Density-matrix bounds for AlCl⁻ as its bond stretches, (5e, 5o)

The bond length is set to r = 2, 2.3, 2.8, 3.3 and 3.9 Å. At each point H is the Coulomb Hamiltonian of 5 electrons in the 5 natural orbitals of a ²B₂ CASSCF/def2-SVP solution, with 13 inner orbitals (7 a₁, 3 b₁, 3 b₂) kept full. This finite model is defined by its integrals in double precision, and its lower bounds say nothing about the continuum.

Orbitals at 2.3 Å (C2v labels; main atomic weights):
1 (a₁): σ; Cl 3p 79%, Al 3p 11%
2 (a₁): σ on Al; Al 3s 85%, Al 3p 12%
3 (b₂), 4 (b₁): Al 3pπ
5 (a₁): σ*; Al 3p 55%, Cl 3p 6%, non-valence 30%

E(r) is H's lowest doublet eigenvalue, in millihartree (mEh) from −701.230 hartree. The correlation energy will mean its depth below Φ, the high-spin determinant of these orbitals with most weight in that state. How do the lower bounds hold up along this path, and what do they prove about its shape?

Energy bounds are rounded outwards (lower ones down, upper ones up). The gaps and percentages that follow come from the printed numbers, and are rounded up where marked ≤.

⟨H⟩ is linear in the one- and two-electron density matrices (the moments), so its minimum under conditions that every state obeys is a lower bound, here certified in interval arithmetic. The minimizing moments are called the optimum. With annihilators a, occupations n = a†a and their total N, ⟨B†B⟩ ≥ 0 for any linear combination B of monomials aa (D), a†a† (Q) or a†a (G). For aaa (T1) or a†aa (T2), the three-electron terms cancel in ⟨B†B + BB†⟩ ≥ 0. With S_z = S = 1/2, the sum rules are ⟨X(N↑ − 3)⟩ = ⟨X(N↓ − 2)⟩ = ⟨XS₊⟩ = 0 for X = 1 or a†a.

Full CI gives the trial state Ψ (²B₂), which is numerically exact, so the gaps below are the lower bounds' own slack.
r | natural occupations | weight of Φ | correlation energy | E ≤
2 Å | 2.00 1.92 1.00 0.06 0.02 | 0.96 | 21.9 | 0.003
2.3 Å | 2.00 1.92 1.00 0.06 0.02 | 0.95 | 22.7 | −22.544
2.8 Å | 2.00 1.92 1.00 0.05 0.03 | 0.95 | 23.4 | −9.328
3.3 Å | 2.00 1.92 1.00 0.05 0.03 | 0.95 | 23.6 | 9.523
3.9 Å | 2.00 1.92 1.00 0.05 0.04 | 0.95 | 23.7 | 25.499

Lower bounds, with each gap as a share of the correlation energy:
r | DQ | DQG | DQG+T1 | DQG+T1+T2
2 Å | −5.07 (23%) | −0.108 (0.51%) | −0.001 (0.018%) | 0.002 (≤ 0.0046%)
2.3 Å | −28.44 (26%) | −22.799 (1.1%) | −22.550 (0.026%) | −22.545 (≤ 0.0045%)
2.8 Å | −16.74 (32%) | −9.761 (1.9%) | −9.335 (0.030%) | −9.329 (≤ 0.0043%)
3.3 Å | 1.34 (35%) | 9.107 (1.8%) | 9.518 (0.021%) | 9.522 (≤ 0.0043%)
3.9 Å | 16.72 (37%) | 25.227 (1.1%) | 25.496 (0.013%) | 25.498 (≤ 0.0043%)
mean seconds | 0.03 | 0.05 | 0.08 | 0.3

Next is the DQG optimum, uncertified. An eigenvalue is the least value of a condition's mean square over B with coefficients of norm 1 (– if above −10⁻⁵).
r | DQG gap | largest difference from Ψ's occupations | T1 eigenvalue | T2 eigenvalue | gap closed by T1
2 Å | 0.111 | 0.0008 | −0.00049 | −0.00095 | 96%
2.3 Å | 0.255 | 0.0019 | −0.0011 | −0.0019 | 98%
2.8 Å | 0.433 | 0.0036 | −0.0018 | −0.0030 | 98%
3.3 Å | 0.416 | 0.0035 | −0.0020 | −0.0032 | 99%
3.9 Å | 0.272 | 0.0033 | −0.0018 | −0.0031 | 99%

At 2.3 Å, Ψ has the leading weights |22100⟩ 0.955, |20120⟩ 0.028, |21101⟩ 0.011 (digits are occupations of that point's natural orbitals, in order). The DQG optimum violates T2, for example on orbitals 1 [σ], 2 [σ on Al] and 5 [σ*]. Take B₁ = a†₅↑a₂↓a₁↓ and B₂ = a†₂↑a₅↓a₁↓ (braces are anticommutators).
rounded mean of | Ψ | DQG
{B₁†, B₁} = n₁↓n₂↓(1−n₅↑) + (1−n₁↓)(1−n₂↓)n₅↑ = n₅↑ + n₁↓n₂↓ − n₁↓n₅↑ − n₂↓n₅↑ | 0.9545 | 0.9553
{B₂†, B₂} = n₁↓(1−n₂↑)n₅↓ + (1−n₁↓)n₂↑(1−n₅↓) | 0.0067 | 0.0059
{B₁†, B₂} = −[n₁↓ + (1−n₁↓)]a†₂↑a†₂↓a₅↓a₅↑ = −a†₂↑a†₂↓a₅↓a₅↑ | 0.0794 | 0.0801
In the last column the cross term's size exceeds the Cauchy–Schwarz limit √(0.9553×0.0059) = 0.0751. For B = B₁ − 10B₂, ⟨B†B + BB†⟩ = 0.9553 + 100×0.0059 − 20×0.0801 = −0.0567, against 0.0365 in Ψ. Alone, this 2×2 block gives E ≥ −22.711, closing 35% of the gap.

That optimum also violates T1, for example on orbitals 2 [σ on Al], 4 [Al 3pπ] and 5 [σ*]. Take B₁ = a₅↑a₄↓a₄↑ and B₂ = a₅↑a₂↓a₂↑.
rounded mean of | Ψ | DQG
{B₁†, B₁} = n₄↑n₄↓n₅↑ + (1−n₄↑)(1−n₄↓)(1−n₅↑) = 1 − n₄↑ − n₄↓ − n₅↑ + n₄↑n₄↓ + n₄↑n₅↑ + n₄↓n₅↑ | 0.9563 | 0.9565
{B₂†, B₂} = n₂↑n₂↓n₅↑ + (1−n₂↑)(1−n₂↓)(1−n₅↑) | 0.0281 | 0.0275
{B₁†, B₂} = [n₅↑ + (1−n₅↑)]a†₄↑a†₄↓a₂↓a₂↑ = a†₄↑a†₄↓a₂↓a₂↑ | −0.1629 | −0.1644
In the last column the cross term's size exceeds the Cauchy–Schwarz limit √(0.9565×0.0275) = 0.1622. For B = B₁ + 6B₂, ⟨B†B + BB†⟩ = 0.9565 + 36×0.0275 − 12×0.1644 = −0.0263, against 0.0131 in Ψ. Alone, this 2×2 block gives E ≥ −22.737, closing 24% of the gap.

At 2.8 Å, where the DQG gap is largest in mEh, Ψ has the leading weights |22100⟩ 0.954, |20120⟩ 0.026, |21101⟩ 0.010. The DQG optimum violates T2, for example on orbitals 1 [σ], 2 [Al 3sσ] and 5 [σ on Al]. Take B₁ = a†₅↑a₂↓a₁↓ and B₂ = a†₂↑a₅↓a₁↓.
rounded mean of | Ψ | DQG
{B₁†, B₁} = n₁↓n₂↓(1−n₅↑) + (1−n₁↓)(1−n₂↓)n₅↑ = n₅↑ + n₁↓n₂↓ − n₁↓n₅↑ − n₂↓n₅↑ | 0.9541 | 0.9549
{B₂†, B₂} = n₁↓(1−n₂↑)n₅↓ + (1−n₁↓)n₂↑(1−n₅↓) | 0.0094 | 0.0084
{B₁†, B₂} = −[n₁↓ + (1−n₁↓)]a†₂↑a†₂↓a₅↓a₅↑ = −a†₂↑a†₂↓a₅↓a₅↑ | 0.0940 | 0.0963
In the last column the cross term's size exceeds the Cauchy–Schwarz limit √(0.9549×0.0084) = 0.0896. For B = B₁ − 9B₂, ⟨B†B + BB†⟩ = 0.9549 + 81×0.0084 − 18×0.0963 = −0.0981, against 0.0235 in Ψ. Alone, this 2×2 block gives E ≥ −9.649, closing 26% of the gap.

That optimum also violates T1, for example on orbitals 2 [Al 3sσ], 4 [Al 3pπ] and 5 [σ on Al]. Take B₁ = a₅↑a₄↓a₄↑ and B₂ = a₅↑a₂↓a₂↑.
rounded mean of | Ψ | DQG
{B₁†, B₁} = n₄↑n₄↓n₅↑ + (1−n₄↑)(1−n₄↓)(1−n₅↑) = 1 − n₄↑ − n₄↓ − n₅↑ + n₄↑n₄↓ + n₄↑n₅↑ + n₄↓n₅↑ | 0.9558 | 0.9557
{B₂†, B₂} = n₂↑n₂↓n₅↑ + (1−n₂↑)(1−n₂↓)(1−n₅↑) | 0.0263 | 0.0255
{B₁†, B₂} = [n₅↑ + (1−n₅↑)]a†₄↑a†₄↓a₂↓a₂↑ = a†₄↑a†₄↓a₂↓a₂↑ | −0.1568 | −0.1599
In the last column the cross term's size exceeds the Cauchy–Schwarz limit √(0.9557×0.0255) = 0.1561. For B = B₁ + 6B₂, ⟨B†B + BB†⟩ = 0.9557 + 36×0.0255 − 12×0.1599 = −0.0451, against 0.0210 in Ψ. Alone, this 2×2 block gives E ≥ −9.668, closing 21% of the gap.

At 3.9 Å, Ψ has the leading weights |22100⟩ 0.955, |20120⟩ 0.023, |20102⟩ 0.015. The DQG optimum violates T2, for example on orbitals 1 [Cl 3pσ], 2 [Al 3sσ] and 5 [Al 3pσ]. Take B₁ = a†₅↑a₂↓a₁↓ and B₂ = a†₂↑a₅↓a₁↓.
rounded mean of | Ψ | DQG
{B₁†, B₁} = n₁↓n₂↓(1−n₅↑) + (1−n₁↓)(1−n₂↓)n₅↑ = n₅↑ + n₁↓n₂↓ − n₁↓n₅↑ − n₂↓n₅↑ | 0.9546 | 0.9558
{B₂†, B₂} = n₁↓(1−n₂↑)n₅↓ + (1−n₁↓)n₂↑(1−n₅↓) | 0.0146 | 0.0134
{B₁†, B₂} = −[n₁↓ + (1−n₁↓)]a†₂↑a†₂↓a₅↓a₅↑ = −a†₂↑a†₂↓a₅↓a₅↑ | 0.1177 | 0.1193
In the last column the cross term's size exceeds the Cauchy–Schwarz limit √(0.9558×0.0134) = 0.1132. For B = B₁ − 7B₂, ⟨B†B + BB†⟩ = 0.9558 + 49×0.0134 − 14×0.1193 = −0.0578, against 0.0222 in Ψ. Alone, this 2×2 block, the better of two tried, gives E ≥ 25.346, closing 44% of the gap.

One point's lower bound and another's upper bound enclose E(3.9 Å) − E(2.3 Å), which the trial energies put at 48.043.
conditions | at least | at most | width over that
DQG | 25.227 − (−22.544) = 47.771 | 25.499 − (−22.799) = 48.298 | 1.1%
DQG+T1 | 25.496 − (−22.544) = 48.04 | 25.499 − (−22.550) = 48.049 | 0.019%
DQG+T1+T2 | 25.498 − (−22.544) = 48.042 | 25.499 − (−22.545) = 48.044 | 0.0042%
DQ proves that 2.3 Å is the lowest of these points in this orbital space.